Band minimum with Rashba spin–orbit coupling, in a square lattice with plane group p4mm

A spin-½ particle in the infinite plane has H = p² + 0.8 p₁σy − 0.8 p₂σx + V, where p₁ and p₂ are the components of −i∇ along ∇x and across it (on the side of ∇y), and

V = −0.3 C₁ − 0.2 C₂ − 0.1 C₃
C₁ = cos x + cos y
C₂ = cos 2x cos y + cos x cos 2y
C₃ = cos 3x + cos 3y

Lengths are in units of a/2π and energies of (2πħ/a)²/2m, for a square of side a. Reciprocal vectors G = (h, j) have integer entries, and |G|² = h² + j². Bound its least energy E₁ over all Bloch vectors.

Bounds are rounded outwards (lower ones down, upper ones up), and squared distances are rounded up. Percentages come from the printed numbers.

Term by term, V ≥ v = −(0.3×2 + 0.2×2 + 0.1×2) = −1.2. First bound E₀, the least energy of p² + V, whose eigenfunction is positive and so fully symmetric.

function | t = p² | mean square
f₁ = 1 | 0 | 1
f₂ = cos x + cos y | 1 | 1
f₃ = cos x cos y | 2 | 1/4
f₄ = cos 2x + cos 2y | 4 | 1
f₅ = cos 2x cos y + cos x cos 2y | 5 | 1/2
f₆ = cos 2x cos 2y | 8 | 1/4
f₇ = cos 3x + cos 3y | 9 | 1
f₈ = cos 3x cos y + cos x cos 3y | 10 | 1/2
f₉ = cos 4x + cos 4y | 16 | 1

C₁f₁ = f₂
C₂f₁ = f₅
C₃f₁ = f₇
Vf₁ = −0.3 f₂ − 0.2 f₅ − 0.1 f₇
C₁f₂ = f₁ + 2 f₃ + (1/2) f₄
C₂f₂ = f₃ + (1/2) f₄ + f₆ + (1/2) f₈
C₃f₂ = (1/2) f₄ + f₈ + (1/2) f₉
Vf₂ = −0.3 f₁ − 0.8 f₃ − 0.3 f₄ − 0.2 f₆ − 0.2 f₈ − 0.05 f₉

Orthogonal to f₁ and f₂, p² + V ≥ t + v ≥ 2 − 1.2 = 0.8. So E = −0.107 is a lower bound if the Schur complement of p² + V − E on f₁ and f₂ is nonnegative. Each other function lowers that by at most the product of its couplings over t + v − E, which leaves [[a, b], [b, c]], with
a = 0.107 − 0.02/3.907 − 0.01/7.907 ≥ 0.1006
c = 1.107 − 0.16/0.907 − 0.09/2.907 − 0.01/6.907 − 0.02/8.907 − 0.0025/14.907 ≥ 0.8957
b = −0.3
As a > 0 and ac ≥ b², E₀ ≥ −0.107. From above, f₁ + u f₂ has energy (−0.6 u + u²)/(1 + u²), and u = 0.28 gives E₀ ≤ −0.083. More functions give −0.0976 ≤ E₀ ≤ −0.0975.

Without V the least energy is min [p² − 0.8 |p|] = −0.16, so E₁ ≥ −1.360. Multiplying the minimizing spinor plane wave by that eigenfunction gives E₁ ≤ E₀ − 0.16 ≤ −0.257. Completing squares, H = (p₁ + 0.4σy)² + (p₂ − 0.4σx)² − 0.32 + V. A gauge field, even a matrix one, can't bring the kinetic energy below that of the spinor's modulus, so this diamagnetic inequality gives E₁ ≥ E₀ − 0.32 ≥ −0.418. Or give a share s of p² to the spin terms and the rest to V, and add the two parts' least energies. These rows include the best of s = 0.1, 0.2, …, 0.9:

s | spin part ≥ | lattice part ≥ | E₁ ≥
0.4 | −0.400 | −0.167 | −0.567
0.6 | −0.267 | −0.251 | −0.518
0.8 | −0.200 | −0.438 | −0.638

V's symmetries, with the spin turned to match, and time reversal leave 1/8 of the zone, a triangle with corners Γ = (0, 0), X = (1/2, 0) and M = (1/2, 1/2). Keep 138 spinor waves, and use H ≥ p² − 0.8 |p| − 1.2 on the rest, with |p| ≥ |G| − max |k|, in a Schur complement at energy 0.5, to get a lower matrix. Cut the domain into cells, and let μ be the lower matrix's least eigenvalue at k, which is at most the lowest band there. For any point c, μ − |k − c|² is concave in k, so its least value at the corners bounds the whole cell. With rounded entries, eight triangles give E₁ ≥ −0.321:

corners | μ there | c | squared distance to c | least difference
Γ, (1/4, 0), (1/4, 1/4) | −0.197, −0.273, −0.301 | (0.25, 0.18) | 0.095, 0.033, 0.005 | −0.306
(1/4, 0), (3/8, 1/8), (1/4, 1/4) | −0.273, −0.296, −0.301 | (0.29, 0.18) | 0.034, 0.011, 0.007 | −0.308
(1/4, 0), X, (3/8, 1/8) | −0.273, −0.276, −0.296 | (0.38, 0.09) | 0.025, 0.023, 0.002 | −0.299
(1/4, 1/4), (3/8, 1/8), (1/2, 1/4) | −0.301, −0.296, −0.306 | (0.38, 0.25) | 0.017, 0.016, 0.015 | −0.321
(1/4, 1/4), (3/8, 1/4), (3/8, 3/8) | −0.301, −0.307, −0.307 | (0.34, 0.31) | 0.012, 0.005, 0.006 | −0.313
(3/8, 1/8), X, (1/2, 1/4) | −0.296, −0.276, −0.306 | (0.48, 0.18) | 0.015, 0.033, 0.006 | −0.312
(3/8, 1/4), (1/2, 1/4), (3/8, 3/8) | −0.307, −0.306, −0.307 | (0.43, 0.31) | 0.007, 0.009, 0.008 | −0.315
(3/8, 3/8), (1/2, 1/4), M | −0.307, −0.306, −0.284 | (0.45, 0.33) | 0.008, 0.009, 0.032 | −0.316

Ritz's value at about (0.334, 0.334), found by the bisection below, gives E₁ ≤ −0.308161. The slack is the distance to the best upper bound, as a share of E₀ − E₁ ≈ 0.211. Now bisect the worst cell repeatedly, each half keeping its parent's bound if that is better. Here the corner values and distances aren't rounded.

method | E₁ ≥ | slack | time
diamagnetic | −0.418 | 52% | –
sharing, s = 0.6 | −0.518 | 99% | –
one triangle | −0.372 | 30% | 13 ms
eight triangles | −0.319 | 5.1% | 0.1 s
30 triangles | −0.30846 | 0.14% | 0.6 s
120 triangles | −0.308164 | 0.0014% | 2.2 s

So −0.308164 ≤ E₁ ≤ −0.308161. At Γ the band is at least −0.197, so the minimum isn't there. The spin terms gain between 1.31 and 1.32 times what they do without V. At other couplings:

spin–orbit terms times | E₀ − E₁ | without V | a near-best k
0.5 | [0.048, 0.049] | 0.040 | (0.15, 0.15)
1 | [0.210, 0.211] | 0.160 | (0.33, 0.33)
1.5 | [0.475, 0.476] | 0.360 | (0.50, 0.48)